Which solvable potential comes closest to the Cornell potential for strangeonium?

In the continuum in three dimensions, H = −2∇² + V(r), in GeV and GeV⁻¹, for two quarks of mass 0.5, with V(r) = −0.25/r + 0.15r. With n radial nodes, bound the levels (n = 0, ℓ = 1), (n = 1, ℓ = 0), (n = 1, ℓ = 1) and (n = 2, ℓ = 0) by pointwise comparison with solvable potentials. Errors, in brackets, are relative to the kinetic energy.

Bounds are rounded outwards (lower ones down, upper ones up). Errors and the gap come from the printed numbers.

Let U be V plus the centrifugal term. If U − W ≥ c everywhere, min–max puts each level above c plus W's level, and U − W ≤ c puts it below. Each c is proved in interval arithmetic, for rounded parameters. Only some of the forms tried are listed. On each side the last is the best, leaving aside any that barely improves on a simpler one. Errors are measured from the middle of the node count's interval.

For n = 0, ℓ = 1, U = −0.25/r + 0.15r + 4/r², and a validated node count gives 1.14085 < E < 1.14086, with a kinetic energy near 0.417.
- The Coulomb form, W = 2[s(s − 1)/r² − b/r], has the level 2[−b²/(2n + 2s)²]. With s = 2 and b = 1.74: W = 4/r² − 3.48/r and U − W ≥ 1.3921, tightest at r ≈ 4.6. Adding 2[−(1.74/4)²] ≈ −0.3785 gives E ≥ 1.013 (31%).
- The Pöschl–Teller form, W = 2[α²s(s − 1)/sinh²(αr) − α²b(b + 1) sech²(αr)], has the level 2[−α²(b − s − 2n)²] if b > s + 2n. With α = 0.11, s = 1.84 and b = 8.09: W = 0.03740352/sinh²(0.11r) − 1.77962202 sech²(0.11r) and U − W ≥ 2.07841, tightest at r ≈ 3.1 and 6.7. Adding 2[−(0.11·6.25)²] ≈ −0.945313 gives E ≥ 1.1330 (1.9%).
- From below, the search found no gain from moving s away from 2 in the Coulomb form.
- The oscillator form, W = 2[s(s − 1)/r² + b²r²], has the level 2[b(4n + 2s + 1)]. With s = 2 and b = 0.0862: W = 4/r² + 0.01486088r² and U − W ≤ 0.3305, tightest at r ≈ 5.3. Adding 2[0.0862·5] ≈ 0.8620 gives E ≤ 1.193 (13%).
- The trigonometric Rosen–Morse form, W = 2[s(s − 1)α²/sin²(αr) − bα cot(αr)], has the level 2[−b²/(2n + 2s)² + α²(n + s)²] inside a wall at π/α. With α = 0.2, s = 2.57 and b = 1.87: W = 0.322792/sin²(0.2r) − 0.748 cot(0.2r) and U − W ≤ 0.8926, tightest at r ≈ 3.1 and 7.1. Adding 2[0.514² − (1.87/5.14)²] ≈ 0.2637 gives E ≤ 1.157 (3.9%).
- From above, the search found no gain from moving s away from 2 in the oscillator form.
The gap is 5.8%. This is how far the two best curves lie from U:
r | 2 | 3.3 | 5 | 7.1 | 9.3
probability inside r | 2% | 14% | 49% | 85% | 98%
Pöschl–Teller, below | 0.0323 | 0.0007 | 0.0035 | 0.0006 | 0.0320
trigonometric Rosen–Morse, above | 0.0770 | 0.0010 | 0.0082 | 0.00005 | 0.0522

For n = 1, ℓ = 0, U = −0.25/r + 0.15r, and a validated node count gives 1.3917 < E < 1.3918, with a kinetic energy near 0.506.
- Pöschl–Teller, with α = 0.12, s = 0.86 and b = 7.72: W = −0.00346752/sinh²(0.12r) − 1.93876992 sech²(0.12r) and U − W ≥ 2.0362, tightest at r ≈ 1.3 and 8.1. Adding 2[−(0.12·4.86)²] ≈ −0.68024 gives E ≥ 1.355 (7.3%).
- Oscillator, with s = 1 and b = 0.0751: W = 0.01128002r² and U − W ≤ 0.4618, tightest at r ≈ 6.9. Adding 2[0.0751·7] ≈ 1.0514 gives E ≤ 1.514 (24%).
- Trigonometric Rosen–Morse, with α = 0.23, s = 1.49 and b = 1.21: W = 0.07724458/sin²(0.23r) − 0.5566 cot(0.23r) and U − W ≤ 0.9326, tightest at r ≈ 1.5 and 8.2. Adding 2[0.5727² − (1.21/4.98)²] ≈ 0.5379 gives E ≤ 1.471 (16%).

For n = 1, ℓ = 1, U = −0.25/r + 0.15r + 4/r², and a validated node count gives 1.6936 < E < 1.6937, with a kinetic energy near 0.594.
- Coulomb, with s = 2 and b = 2.92: W = 4/r² − 5.84/r and U − W ≥ 1.8313, tightest at r ≈ 6.1. Adding 2[−(2.92/6)²] ≈ −0.4737 gives E ≥ 1.357 (57%).
- Pöschl–Teller, with α = 0.086, s = 1.84 and b = 12.3: W = 0.0228625152/sinh²(0.086r) − 2.41982328 sech²(0.086r) and U − W ≥ 2.7373, tightest at r ≈ 2.7 and 9.8. Adding 2[−(0.086·8.46)²] ≈ −1.0587 gives E ≥ 1.678 (2.6%).
- Oscillator, with s = 2 and b = 0.0691: W = 4/r² + 0.00954962r² and U − W ≤ 0.5577, tightest at r ≈ 8.1. Adding 2[0.0691·9] ≈ 1.2438 gives E ≤ 1.802 (18%).
- Trigonometric Rosen–Morse, with α = 0.17, s = 2.7 and b = 2.37: W = 0.265302/sin²(0.17r) − 0.8058 cot(0.17r) and U − W ≤ 1.1417, tightest at r ≈ 2.8 and 9.6. Adding 2[0.629² − (2.37/7.4)²] ≈ 0.5861 gives E ≤ 1.728 (5.8%).

For n = 2, ℓ = 0, U = −0.25/r + 0.15r, and a validated node count gives 1.9133 < E < 1.9134, with a kinetic energy near 0.672.
- Pöschl–Teller, with α = 0.093, s = 0.86 and b = 11.7: W = −0.0020826792/sinh²(0.093r) − 2.57030982 sech²(0.093r) and U − W ≥ 2.6705, tightest at r ≈ 1.2 and 11. Adding 2[−(0.093·6.84)²] ≈ −0.8093 gives E ≥ 1.861 (7.8%).
- Oscillator, with s = 1 and b = 0.0639: W = 0.00816642r² and U − W ≤ 0.6619, tightest at r ≈ 9.3. Adding 2[0.0639·11] ≈ 1.4058 gives E ≤ 2.068 (23%).
- Trigonometric Rosen–Morse, with α = 0.17, s = 1.88 and b = 2.07: W = 0.09562432/sin²(0.17r) − 0.7038 cot(0.17r) and U − W ≤ 1.3076, tightest at r ≈ 1.9 and 11. Adding 2[0.6596² − (2.07/7.76)²] ≈ 0.7278 gives E ≤ 2.036 (18%).

By these comparisons, the step from (n = 0, ℓ = 1) up to (n = 1, ℓ = 0) is between 0.19 and 0.34, which proves their order.